Three electrons on a sphere around a monopole

Three electrons move on a continuous sphere of radius R = 1 bohr, pierced evenly by three flux quanta (all Landau levels, no Zeeman term). In units of R and ħ²/mR², and with kinetic momenta π, H = Σ½πᵢ² + ΣV over three pairs, with V = 1/r along the chord r. E is the lowest level with S = 3/2, L = 3/2.

Bounds are rounded outwards (lower ones down, upper ones up). Gaps come from the printed numbers.

Shells l = 3/2, 5/2, 7/2, 9/2, … have energies 0.75, 3.25, 6.75, 11.25, … This symmetry first occurs in the configuration (3/2)³, and has 1, 1, 2, 1, 1, 3, 2, … multiplets at kinetic energies 2.25, 4.75, 7.25, 8.25, 9.75, 10.75, 13.25, … So r ≤ 2 gives E ≥ 2.25 + 3 × 0.5 = 3.75.

In Legendre polynomials 1/r = ΣPₖ and r = 4/3 − (4/5)P₁ − (4/21)P₂ − (4/45)P₃ − … By exchange symmetry and angular momentum J, that state and the first of some other symmetries have these numbers of pairs.
pair | J | ⟨1/r⟩ = ⟨P₀⟩ + ⟨P₁⟩ + … | ⟨r⟩ | S = 3/2, L = 3/2 | S = 1/2, L = 3/2 | S = 1/2, L = 1/2 | S = 1/2, L = 5/2
(3/2)², antisymmetric | 0 | 1 − 3/5 + 1/5 − 1/35 = 4/7 | 16/9 | 1/2 | 5/4 | 0 | 0
(3/2)², antisymmetric | 2 | 1 − 3/25 − 3/25 − 1/175 = 132/175 | 2288/1575 | 5/2 | 1/4 | 3/2 | 3/2
(3/2)², symmetric | 1 | 1 − 11/25 + 1/25 + 3/175 = 108/175 | 176/105 | 0 | 9/20 | 3/2 | 7/10
(3/2)², symmetric | 3 | 1 + 9/25 + 1/25 + 1/1225 = 1716/1225 | 2288/2205 | 0 | 21/20 | 0 | 4/5
For S = 3/2, L = 3/2, first order is 2.25 + 1 × (0.2857 + 1.8857), so E ≤ 4.422. Bazley's V ≥ Π(ΠV⁻¹Π)⁻¹Π, with Π projecting on this configuration, puts 1/⟨r⟩ for ⟨1/r⟩, giving 2.25 + 1 × (0.2813 + 1.7209) ≈ 4.252. The untouched levels start at 4.75, so E ≥ 4.252.

Projecting V + c on all products under a kinetic cut leaves the others above cut − 3c. For example 1/(V + 14.6) ≈ 0.0643 − 0.00350P₁ − 0.00307P₂ − 0.00273P₃ − … Against Rayleigh–Ritz there, relative to the Coulomb shift 2.14:
cut | multiplets | c | lower | upper | gap | time
7.25 | 2 | 0.9 | 4.352 | 4.405 | 2.5% | 10 ms
9.75 | 5 | 1.7 | 4.376 | 4.394 | 0.84% | 30 ms
14.25 | 11 | 3.2 | 4.3830 | 4.3905 | 0.35% | 60 ms
21.25 | 23 | 5.6 | 4.3864 | 4.3890 | 0.12% | 90 ms
31.25 | 47 | 8.9 | 4.3875 | 4.3886 | 0.051% | 0.37 s
48.25 | 98 | 14.6 | 4.38800 | 4.38844 | 0.021% | 2.6 s
At the last cut c = 0 would give 4.38632. Altogether 4.38800 ≤ E ≤ 4.38844. In the trial state's main configurations, the projected (and trial) state has weight 0.992 (0.992) in (3/2)³, 0.006 (0.006) in (3/2)²(5/2) and 0.002 (0.002) in (3/2)(5/2)², and its pairs average P₁ ≈ −0.235 (−0.235), P₂ ≈ −0.064 (−0.064) and P₃ ≈ −0.001 (−0.001).

The same method encloses those other symmetries' lowest levels.
symmetry | first in | first order | lowest level | against E
S = 1/2, L = 3/2 | (3/2)³ | 2.25 + 1 × (0.7143 + 0.1886 + 0.2777 + 1.4709) ≈ 4.902 | [4.668, 4.699] | 0.27956 to 0.31100 above
S = 1/2, L = 1/2 | (3/2)³ | 2.25 + 1 × (1.1314 + 0.9257) ≈ 4.307 | [4.2880, 4.2891] | 0.09890 to 0.10044 below
S = 1/2, L = 5/2 | (3/2)³ | 2.25 + 1 × (1.1314 + 0.4320 + 1.1207) ≈ 4.934 | [4.718, 4.739] | 0.32956 to 0.35100 above